Weighted clusters for the spin-1/2 Heisenberg model on the pendant-spin hyperoctagon lattice, J = (1, 0.4)

Spins 1/2 sit on the infinite hyperoctagon lattice with one extra site hanging from every site. Its 3D cell has eight sites (A1 to A4, B1 to B4), and A3(0,1,0) is A3 shifted by (0,1,0) cells. Each cell's ten bonds form two symmetry classes:
class 1, J₁ = 1: A1–A2, A1–A3(0,1,0), A1–A4(−1,0,−1), A2–A3, A2–A4(−1,0,0), A3–A4 (making a connected net)
class 2, J₂ = 0.4: A1–B1, A2–B3, A3–B2, A4–B4 (to the pendant sites, making dimers)
H = Σ J Sᵢ·Sⱼ counts each bond once, with ħ = 1. Bound the ground-state energy per site, e.

Bounds are rounded outwards (lower ones down, upper ones up). Unless stated otherwise, gaps and percentages come from the printed numbers.

Let c₁, c₂ be the means of ⟨S·S⟩ over each class. Then e = 0.75 c₁ + 0.2 c₂. Adding angular momenta shows 3c₁ ≥ −5/4 on a three-arm star (A1, A2, A3(0,1,0), A4(−1,0,−1)) and 3c₁ + c₂ ≥ −3/2 on a four-arm star (A1, A2, B1, A3(0,1,0), A4(−1,0,−1)). Multiplying by 0.05 and 0.2 and summing gives e ≥ −0.3625.

Any state bounds e from above. These repeat a unit along the given cell vectors, perhaps with commuting or disjoint gates on top, so that interval arithmetic can evaluate them on the infinite lattice.
optimized unit | repeated by | e ≤
16 unentangled spins | (1,1,0) (1,0,1) (0,1,1) | −0.2375 + 10⁻⁶
16 spins with 20 commuting gates exp(−iθSᶻSᶻ), one a bond, in local axes | (1,1,0) (1,0,1) (0,1,1) | −0.3117
one 16-site cluster | (1,1,0) (1,0,1) (0,1,1) | −0.2924
one 16-site cluster joined by two 4-site gates | (1,1,0) (1,0,1) (0,1,1) | −0.3131

For Anderson's cluster bound, spread one cell's total couplings, 6 for c₁ and 1.6 for c₂, over the matching terms in a cluster, to make an operator W. Averaged over its symmetry copies, ⟨W⟩ = 8e in the ground state, so e ≥ λ/8 for its lowest eigenvalue λ. The weights can be tuned, and other terms added with weights that cancel over equivalent places, since neither changes that average. These are six of 41 clusters tried with tuned weights, each the best trade-off of bound and simplicity in its size range, except III, picked as a weaker contrast:
I, A1 with its four neighbours: A1, B1, A2, A3(0,1,0), A4(−1,0,−1)
II, a class-1 bond with five of its six neighbours: A1, A2, B1, A3, A4(−1,0,0), A3(0,1,0), A4(−1,0,−1)
III, A1 with three of its four neighbours and three further sites: A1, A2, A3(0,1,0), A4(−1,0,−1), B3, B2(0,1,0), B4(−1,0,−1)
IV, A1 with its four neighbours and six further sites: A1, A2, B1, A3(0,1,0), A4(−1,0,−1), B2(0,1,0), B4(−1,0,−1), A2(0,1,0), A2(0,0,−1), A4(0,1,0), A3(−1,0,−1)
V, A1 with its four neighbours and eight further sites: A1, A2, B1, A3(0,1,0), A4(−1,0,−1), B2(0,1,0), B4(−1,0,−1), A2(0,1,0), A2(0,0,−1), A3, A4(−1,0,0), A4(0,1,0), A3(−1,0,−1)
VI, A1 with its four neighbours and nine further sites: A1, B1, A2, A3(0,1,0), A4(−1,0,−1), B3, B2(0,1,0), B4(−1,0,−1), A3, A2(0,1,0), A2(0,0,−1), A4(−1,0,0), A4(0,1,0), A3(−1,0,−1)

The table has certified lower bounds on e, with the number of free weights in brackets. The gap is from a row's best bound to the best trial state's energy, relative to that energy's magnitude, 0.3131.
cluster | sites | bonds by class | equal weights | tuned weights | added pair terms | added four-site terms | gap | seconds
I | 5 | 3+1 | −0.3575 | none free | none free | none free | 14% | <0.1
II | 7 | 5+1 | −0.3833 | −0.3573 (2) | −0.3571 (6) | −0.3571 (19) | 14% | 0.1
III | 7 | 3+3 | −0.3985 | none free | none free | none free | 27% | <0.1
IV | 11 | 7+3 | −0.3606 | −0.3455 (4) | −0.3320 (17) | −0.3310 (160) | 5.7% | 36
V | 13 | 9+3 | −0.3616 | −0.3413 (5) | −0.3319 (29) | not run | 6.0% | 3
VI | 14 | 9+4 | −0.3528 | −0.3383 (2) | −0.3302 (7) | not run | 5.5% | 2
On VI, tuned weights close 37% of the gap from −0.3528 and added pair terms 20%. The 5 sites of I beat the 7 of III by 0.041.

Number the sites of VI from 1 to 14. Each row's terms share its weight evenly.
for | terms | equal weight | mean in a ground state of that W | tuned weight
c₁ | 1–3, 1–4, 1–5 | 2 | −0.268 | 3.7
c₁ | 3–9, 3–12, 4–10, 4–13, 5–11, 5–14 | 4 | −0.437 | 2.3
c₂ | 1–2 | 0.4 | −0.472 | 0.6
c₂ | 3–6, 4–7, 5–8 | 1.2 | −0.290 | 1
Equal weights let c₁ be −0.437 on 3–9 but −0.268 on the equivalent 1–3. Tuning gives these two terms the weights 0.38 and 1.2, and both means become −0.364 in a mixture of the tuned W's lowest states. For total Sᶻ = 1, 2, 3, 4, 5, W's lowest levels are −2.7060, −2.7060, −2.7060, −2.5018, −1.7695, and no other sector goes below the least of them. With these rounded weights, interval Cholesky factorization proves W ≥ −2.7061, so e ≥ −0.3383.

That optimum still tells apart operators that the lattice makes equivalent. Added terms equalize the sets (a) and (b) in turn, each the best of up to four tried, using four of the five further free weights.
set | added terms | mean just before its turn | weight
(a) | S·S on 1–9, 1–10, 1–11, 1–12, 1–13, 1–14 | 0.198 | −0.18
(a) | S·S on 3–4, 3–5, 4–5 | 0.193 | −0.25
(a) | S·S on 9–12, 10–13, 11–14 | 0.250 | 0.43
(b) | S·S on 1–6, 1–7, 1–8 | 0.206 | −1.31
(b) | S·S on 2–3, 2–4, 2–5 | 0.225 | 0.25
(b) | S·S on 6–9, 6–12, 7–10, 7–13, 8–11, 8–14 | 0.235 | 1.06
The four earlier weights are now 3.47, 2.53, 0.63, 0.97. With this rounding, W ≥ −2.6414, so e ≥ −0.3302, a gain of 0.0081. With unrounded weights, the two steps bring 71% and 29% of the gain.

So −0.3302 ≤ e ≤ −0.3131, which is 0.0756 to 0.0927 below the unentangled state's −0.2375. Quantum Monte Carlo on 1728 sites at temperature 1/40 gives an uncertified −0.3201 ± 0.0001, 59% of the way from the lower bound to the upper.
uncertified mean | optimum of cluster VI | best trial state | difference × coefficient in e
c₁ | −0.3501 | −0.3306 | 0.0146
c₂ | −0.3378 | −0.3258 | 0.0024
The last column adds up to 0.0170, which differs from cluster VI's gap of 0.0171 owing to rounding.

Retuning cluster V, without added terms, at other values of J₂ gives these bounds, beside its uncertified means:
J₂ | e ≥ | c₁ | c₂
−0.2 | −0.3072 | −0.38 | 0.20
0 | −0.2905 | −0.39 | 0.04
0.2 | −0.3110 | −0.38 | −0.26
0.6 | −0.3800 | −0.34 | −0.43
0.8 | −0.4260 | −0.30 | −0.49
1.2 | −0.5359 | −0.24 | −0.60
Used as a trial state at another J₂, the original ground state has energy e + (0.5 c₂)(J₂ − 0.4), which can't be below that row's bound. Since e ≤ −0.3131, J₂ = 1.2 gives c₂ ≥ (−0.5359 + 0.3131)/0.4 ≥ −0.557 and J₂ = 0 gives c₂ ≤ (−0.2905 + 0.3131)/(−0.2) ≤ −0.113.